Energy bounds for the spin-½ Ising–Heisenberg chain with bonds from the substitution A → AB, B → BBA

An infinite chain has spins Sₙ of length ½ (ħ = 1). A bond of type A adds 0.25 SᶻₙSᶻₙ₊₁ to H, and one of type B adds Sₙ·Sₙ₊₁. The letters are those of the infinite word that A → AB, B → BBA generates. Bound the ground-state energy per site, e.

Bounds are rounded outwards (lower ones down, upper ones up). Gaps come from the printed bounds.

The word begins ABBBABBABBAABBBABBAABBBA. The letter counts transform by [[1, 1], [1, 2]], with leading eigenvalue (3 + √5)/2, so A and B have frequencies (3 − √5)/2 and (−1 + √5)/2. Counting longer words in the substituted ones gives theirs likewise. Share each term equally among the windows of three spins that hold it. H is the sum of the windows' operators, so e is at least the mean of their lowest levels.

bonds | frequency | operator | lowest level
AA | (5 − 2√5)/5 | 0.125 Sᶻ₁Sᶻ₂ + 0.125 Sᶻ₂Sᶻ₃ | −0.0625
AB | (5 − √5)/10 | 0.125 Sᶻ₁Sᶻ₂ + 0.5 S₂·S₃ | −(4 + √65)/32 ≈ −0.3769
BA | (5 − √5)/10 | 0.5 S₁·S₂ + 0.125 Sᶻ₂Sᶻ₃ | −(4 + √65)/32 ≈ −0.3769
BB | (−5 + 3√5)/5 | 0.5 S₁·S₂ + 0.5 S₂·S₃ | −0.5

So e ≥ −0.3858.

On four spins equal shares give −0.3744. Shares may depend on the word, if they still add up along the chain. These optimized and rounded ones do better:

bonds | frequency | operator | lowest level
AAB | (5 − 2√5)/5 | 0.1 Sᶻ₂Sᶻ₃ | −0.025
ABA | (25 − 11√5)/10 | 0.1 Sᶻ₁Sᶻ₂ + S₂·S₃ + 0.15 Sᶻ₃Sᶻ₄ | −(4 + √65)/16 ≈ −0.7539
ABB | −2 + √5 | 0.1 Sᶻ₁Sᶻ₂ + 0.6 S₂·S₃ + 0.4 S₃·S₄ | −0.5268
BAA | (5 − 2√5)/5 | 0.1 Sᶻ₂Sᶻ₃ + 0.05 Sᶻ₃Sᶻ₄ | −0.0375
BAB | (−5 + 3√5)/10 | 0 | 0
BBA | −2 + √5 | 0.4 S₁·S₂ + 0.6 S₂·S₃ + 0.15 Sᶻ₃Sᶻ₄ | −0.5335
BBB | (5 − 2√5)/5 | 0.4 S₁·S₂ + 0.2 S₂·S₃ + 0.4 S₃·S₄ | −(5 + 2√13)/20 ≈ −0.6106

So e ≥ −0.3518.

On five spins equal shares give −0.3636. These optimized and rounded ones do better:

bonds | frequency | operator | lowest level
AABA | (25 − 11√5)/10 | 0.05 Sᶻ₄Sᶻ₅ | −0.0125
AABB | (−15 + 7√5)/10 | 0.2 Sᶻ₂Sᶻ₃ + 0.1 S₃·S₄ + 0.1 S₄·S₅ | −0.1407
ABAB | (25 − 11√5)/10 | 0.2 Sᶻ₁Sᶻ₂ + S₂·S₃ + 0.2 Sᶻ₃Sᶻ₄ | −(5 + 2√26)/20 ≈ −0.7599
ABBA | (−15 + 7√5)/5 | 0.9 S₂·S₃ + 0.9 S₃·S₄ + 0.25 Sᶻ₄Sᶻ₅ | −0.9436
ABBB | (5 − 2√5)/5 | 0 | 0
BAAB | (5 − 2√5)/5 | 0 | 0
BABB | (−5 + 3√5)/10 | 0.1 S₃·S₄ + 0.1 S₄·S₅ | −0.1
BBAA | (5 − 2√5)/5 | 0.05 Sᶻ₄Sᶻ₅ | −0.0125
BBAB | (−15 + 7√5)/5 | 0 | 0
BBBA | (5 − 2√5)/5 | 0.9 S₁·S₂ + 0.9 S₂·S₃ + S₃·S₄ + 0.25 Sᶻ₄Sᶻ₅ | −1.5279

So e ≥ −0.3432.

From above, cut the chain into blocks in symmetrized ground states, so that cut bonds average to zero. For example, open blocks have ground energies −0.063 for A, −0.750 for B, −0.816 for AAB, −0.765 for ABA, −1.043 for ABB, −1.502 for BAB and −1.616 for BBB. Optimized cuts give e ≤ −0.292 for blocks of up to 2 spins, −0.3352 for 4, −0.3354 for 6, −0.3367 for 8, −0.3368 for 10, −0.3370 for 12 and −0.3371 for 14. With up to six, the main blocks are BBB (36% of the spins), BBAAB (24%) and BBA (20%). After 7 substitutions A and B become blocks of 610 and 987 spins that tile the chain with the frequencies of A and B. On them, matrix-product states of bond dimension 16 have energies of at most −205.31 and −333.25, so the mean energy over the mean length gives e ≤ −0.33734.

In the optimized lower bounds below, each window may pass to the next any operator on their common spins, which can beat the shares printed above. A gap is the distance to −0.33734, as a fraction of |e| ≈ 0.33734.

spins | words | equal shares | gap | optimized | gap | time
3 | 4 | −0.3858 | 14% | −0.3858 | 14% | 0.1 s
4 | 7 | −0.3744 | 11% | −0.350 | 3.8% | 0.3 s
5 | 10 | −0.3636 | 7.8% | −0.3410 | 1.1% | 0.8 s
6 | 14 | −0.359 | 6.4% | −0.33832 | 0.29% | 2 s

Hence −0.33832 ≤ e ≤ −0.33734. The lower bound comes from the optimized windows of six spins in this table, by a separate certificate that is not printed.